Necessary and sufficient conditions for the tail 1/r⁸ with interior 1/r to bind

In the continuum in three dimensions, H = −∇² − g v(r) (ħ = 1, mass ½), with v(r) = 1/r for r < 1 and v(r) = 1/r⁸ beyond. For angular momenta ℓ = 0, 1, 4, 5, 6, 7 and 8, bound the coupling at which the first bound state appears.

Bounds and their coefficients are rounded outwards (lower bounds down, sufficient couplings up). The table of lower bounds and the errors come from the printed numbers.

With t = ln r and λ = ℓ + ½, a sector binds exactly when some w(t), which stands for √r times the radial function, has ∫(w′² + λ²w²) dt < g∫q w² dt, where q = r²v. Hölder's inequality and the sharp Sobolev inequality on the line then require g^p I(p) ≥ C(2λ)^(2p−1), with I(p) = ∫q^p dt and C = p^p Γ(p)²/((p − 1)^(p−1) Γ(2p)) (Glaser–Martin–Grosse–Thirring). p = 1 is Bargmann's condition.

I(1) = ∫₀¹ 1 dr + ∫₁^∞ dr/r⁷ = 1 + 1/6 = 7/6 ≈ 1.16667, so g ≥ 12λ/7
I(5/4) ≈ 0.933333, so g ≥ 2.7247λ^(6/5)
I(3/2) ≈ 0.777778, so g ≥ 3.0195λ^(4/3)
I(2) = ∫₀¹ r dr + ∫₁^∞ dr/r¹³ = 1/2 + 1/12 = 7/12 ≈ 0.583333, so g ≥ 3.0237λ^(3/2)
I(3) = ∫₀¹ r² dr + ∫₁^∞ dr/r¹⁹ = 1/3 + 1/18 = 7/18 ≈ 0.388889, so g ≥ 2.6454λ^(5/3)
I(4) = ∫₀¹ r³ dr + ∫₁^∞ dr/r²⁵ = 1/4 + 1/24 = 7/24 ≈ 0.291667, so g ≥ 2.3348λ^(7/4)
I(6) = ∫₀¹ r⁵ dr + ∫₁^∞ dr/r³⁷ = 1/6 + 1/36 = 7/36 ≈ 0.194444, so g ≥ 1.9601λ^(11/6)
p → ∞ is Hardy's bound. q peaks at r = 1, and q ≤ 1 gives g ≥ λ².

The resulting lower bounds on g are:
ℓ | p = 1 | 5/4 | 3/2 | 2 | 3 | 4 | 6 | ∞
0 | 0.857 | 1.185 | 1.198 | 1.06 | 0.833 | 0.694 | 0.550 | 0.250
1 | 2.57 | 4.43 | 5.18 | 5.55 | 5.19 | 4.74 | 4.12 | 2.25
4 | 7.71 | 16.5 | 22.4 | 28.8 | 32.4 | 32.4 | 30.8 | 20.2
5 | 9.42 | 21.0 | 29.3 | 39.0 | 45.3 | 46.1 | 44.6 | 30.2
6 | 11.1 | 25.7 | 36.6 | 50.1 | 59.8 | 61.7 | 60.6 | 42.2
7 | 12.8 | 30.5 | 44.3 | 62.1 | 76.0 | 79.3 | 78.8 | 56.2
8 | 14.5 | 35.5 | 52.3 | 74.9 | 93.6 | 98.7 | 99.1 | 72.2

As v never rises, the s wave also needs √g ∫√v dr ≥ π/2 (Calogero–Cohn), and ∫√v dr ≈ 2.33333 gives g ≥ 0.45.

Any trial w gives a sufficient coupling, the left side's integral over the right's. Calogero's has a kink at r = R, and the Sobolev optimizers are smooth.
ℓ = 0: √min(r/R, R/r) with R = 0.7 gives 1/0.69967, or 1.43. √sech(ln(r/0.59)) gives (3π/8)/0.931823, or 1.265.
ℓ = 1: min(r/R, R/r)^(3/2) with R = 0.81 gives 3/0.40083, or 7.49. sech(3 ln(r/0.7)/2) gives 4/0.682673, or 5.860.
ℓ = 4: min(r/R, R/r)^(9/2) with R = 0.9 gives 9/0.17990, or 50.1. sech²(9 ln(r/0.82)/4) gives (72/5)/0.421933, or 34.13.
ℓ = 5: min(r/R, R/r)^(11/2) with R = 0.91 gives 11/0.15224, or 72.3. sech³(11 ln(r/0.82)/6) gives (704/35)/0.418154, or 48.11.
ℓ = 6: min(r/R, R/r)^(13/2) with R = 0.93 gives 13/0.131977, or 98.6. sech³(13 ln(r/0.84)/6) gives (832/35)/0.370126, or 64.23.
ℓ = 7: min(r/R, R/r)^(15/2) with R = 0.94 gives 15/0.11648, or 128.8. sech³(5 ln(r/0.86)/2) gives (192/7)/0.331890, or 82.65.
ℓ = 8: min(r/R, R/r)^(17/2) with R = 0.95 gives 17/0.10420, or 164. sech³(17 ln(r/0.87)/6) gives (1088/35)/0.300842, or 103.33.

A validated node count gives the true thresholds, and relative errors are measured from the middle of its interval. The table has them for the better upper bound and for the best finite p above. Its last columns share out the latter's loss, unless that is negligible, between the two inequalities, in the true state (uncertified).
ℓ | between | upper bound's error | p | its error | Hölder's share | Sobolev's
0 | 1.2524 and 1.2525 | 1.0% | 3/2 | 4.3% | 84% | 16%
1 | 5.8021 and 5.8022 | 1.0% | 2 | 4.3% | 82% | 18%
4 | 33.780 and 33.781 | 1.0% | 4 | 4.1% | 77% | 23%
5 | 47.637 and 47.638 | 0.99% | 4 | 3.2% | 79% | 21%
6 | 63.701 and 63.702 | 0.83% | 4 | 3.1% | 79% | 21%
7 | 81.954 and 81.955 | 0.85% | 4 | 3.2% | 78% | 22%
8 | 102.377 and 102.378 | 0.93% | 6 | 3.2% | 75% | 25%